Moment bounds for a linear trimer of e_g ions with seven electrons

The cluster has six orbitals and seven electrons, with model parameters in eV:
- ions A and C: orbitals z² and x²−y² at ε = 0, with z² raised by 1; U = 1.5, J = 0.3
- ion B: orbitals z² and x²−y² at ε = −0.5, with z² raised by 1; U = 1.5, J = 0.3
Each atom has Σ εᵢnᵢ + U Σ nᵢ↑nᵢ↓, plus Kanamori's (U − 5J/2)nᵢnⱼ − 2J Sᵢ·Sⱼ + J(c†ᵢ↑c†ᵢ↓cⱼ↓cⱼ↑ + h.c.) for each pair of its orbitals. The hopping −t Σσ (c†ᵢσ cⱼσ + h.c.) has t = 0.8 for A(z²)–B(z²) and B(z²)–C(z²); t = 0.4 for A(x²−y²)–B(x²−y²) and B(x²−y²)–C(x²−y²).

E(S) is this finite model's lowest energy with total spin S, measured from 5.41 eV, the rounded minimum without hopping. Do high-degree operators on single atoms or bilinears between atoms give the better lower bound?

Bounds are rounded outwards (lower ones down, upper ones up). Gaps and percentages come from the printed numbers, and those marked ≤ are rounded up.

Writing n(s) for n electrons with spin s, the interacting atoms have these lowest energies at and near their fillings:
- A and C: 1(1/2) at 0; 2(0) at 1.456; 2(1) at 1.6; 3(1/2) at 4
- B: 2(0) at 0.456; 2(1) at 0.6; 3(1/2) at 2.5; 4(0) at 6

Without hopping, a lowest state has 2(0) on A, 3(1/2) on B and 2(0) on C, at 1.456 + 2.5 + 1.456. With it, numerical eigenvectors give E(1/2) ≤ −1.7179, E(3/2) ≤ −1.4676 and E(5/2) ≤ −0.0784. For certified lower bounds we minimize ⟨H⟩ over symmetric moments that make ⟨X†Y⟩ positive semidefinite for X and Y in one list for the whole cluster, in a state annihilated by Σnᵢ − 7, by the total Sᶻ − S and S⁺, and by operators that lead to an impossible sector. The list always has 1, c, c† and the bilinears within each atom.

One route adds the bilinears between atoms, which gives the D, Q and G conditions. The other makes each interacting atom's density matrix positive, and adds the spin-½ parts of its cubic operators c†cc and quintic ones c†c†ccc, with adjoints, in which just one orbital, a hopping one, appears an odd number of times. For example, with A's orbitals numbered in order, the commutator of c₁↑ with that atom's energy is c₁↑ + 1.5n₁↓c₁↑ + 0.6n₂↑c₁↑ + 0.9n₂↓c₁↑ − 0.3S⁻₂c₁↓ + 0.3c†₁↓c₂↓c₂↑. Spin dressing adds Sᶻc↑ + S⁻c↓, with an ion's spin and another atom's hopping electron.

constraints | moments for each S | seconds | E(1/2) ≥ | E(3/2) ≥ | E(5/2) ≥ | gap/|E(1/2)|
atomic density matrices | 114, 114, 114 | 0.3 | −2.706 | −2.306 | −0.0785 | 58%
those + cubic | 266, 266, 266 | 0.6 | −1.905 | −1.5091 | −0.0785 | 11%
those + cubic + quintic | 610, 610, 610 | 1.6 | −1.884 | −1.5014 | −0.0785 | 9.7%
DQG | 274, 274, 274 | 0.6 | −1.7748 | −1.4711 | −0.0785 | 3.3%
DQG + atomic density matrices | 284, 284, 284 | 1.2 | −1.7748 | −1.4711 | −0.0785 | 3.3%
both routes | 732, 732, 732 | 3.8 | −1.7534 | −1.4699 | −0.0785 | 2.1%
both + spin dressing | 930, 930, 930 | 8.1 | −1.7465 | −1.4690 | −0.0785 | 1.7%

For the doublet, which hopping takes down to −1.72 eV, the atomic route leaves 2.9 times the gap that DQG does. The trial states put the quartet 250.3 meV above the doublet, and the table proves at least 248.9 meV. These are some uncertified optimal moments for S = 1/2, each rounded on its own, where a hop is Σσ (c†c + h.c.).

mean of | first row | with cubic | DQG | last row | trial state, symmetrized
electrons in A(z²) | 1.000 | 0.763 | 0.555 | 0.539 | 0.502
electrons in A(x²−y²) | 1.305 | 1.443 | 1.655 | 1.668 | 1.701
electrons in B(z²) | 1.000 | 1.034 | 1.022 | 1.014 | 1.021
electrons in B(x²−y²) | 1.389 | 1.553 | 1.558 | 1.571 | 1.572
spin squared on A | 1.611 | 1.098 | 0.678 | 0.644 | 0.578
spin squared on B | 1.513 | 0.867 | 0.850 | 0.825 | 0.802
hop A(z²)–B(z²) | 1.414 | 1.324 | 1.308 | 1.311 | 1.328
hop A(x²−y²)–B(x²−y²) | 1.302 | 0.870 | 0.686 | 0.678 | 0.664
spin product of A and B | −0.758 | −0.386 | −0.285 | −0.269 | −0.243

Scaling every hopping changes the comparison as follows, leaving out S = 5/2 (within 1 meV throughout) and rows with a trial energy above −0.005 eV.

S | factor | E(S) ≤ | with cubic | gap | DQG | gap
1/2 | 0.25 | −0.1227 | −0.1495 | 22% | −0.1284 | 4.6%
1/2 | 0.5 | −0.4650 | −0.607 | 31% | −0.5371 | 16%
1/2 | 2 | −4.6432 | −4.887 | 5.3% | −4.6784 | 0.76%
1/2 | 4 | −11.2373 | −11.363 | 1.1% | −11.2536 | 0.15%
3/2 | 0.5 | −0.2795 | −0.382 | 37% | −0.2860 | 2.3%
3/2 | 2 | −4.15749 | −4.1743 | 0.40% | −4.15819 | 0.017%
3/2 | 4 | −9.73590 | −9.7446 | 0.089% | −9.73601 | ≤0.01%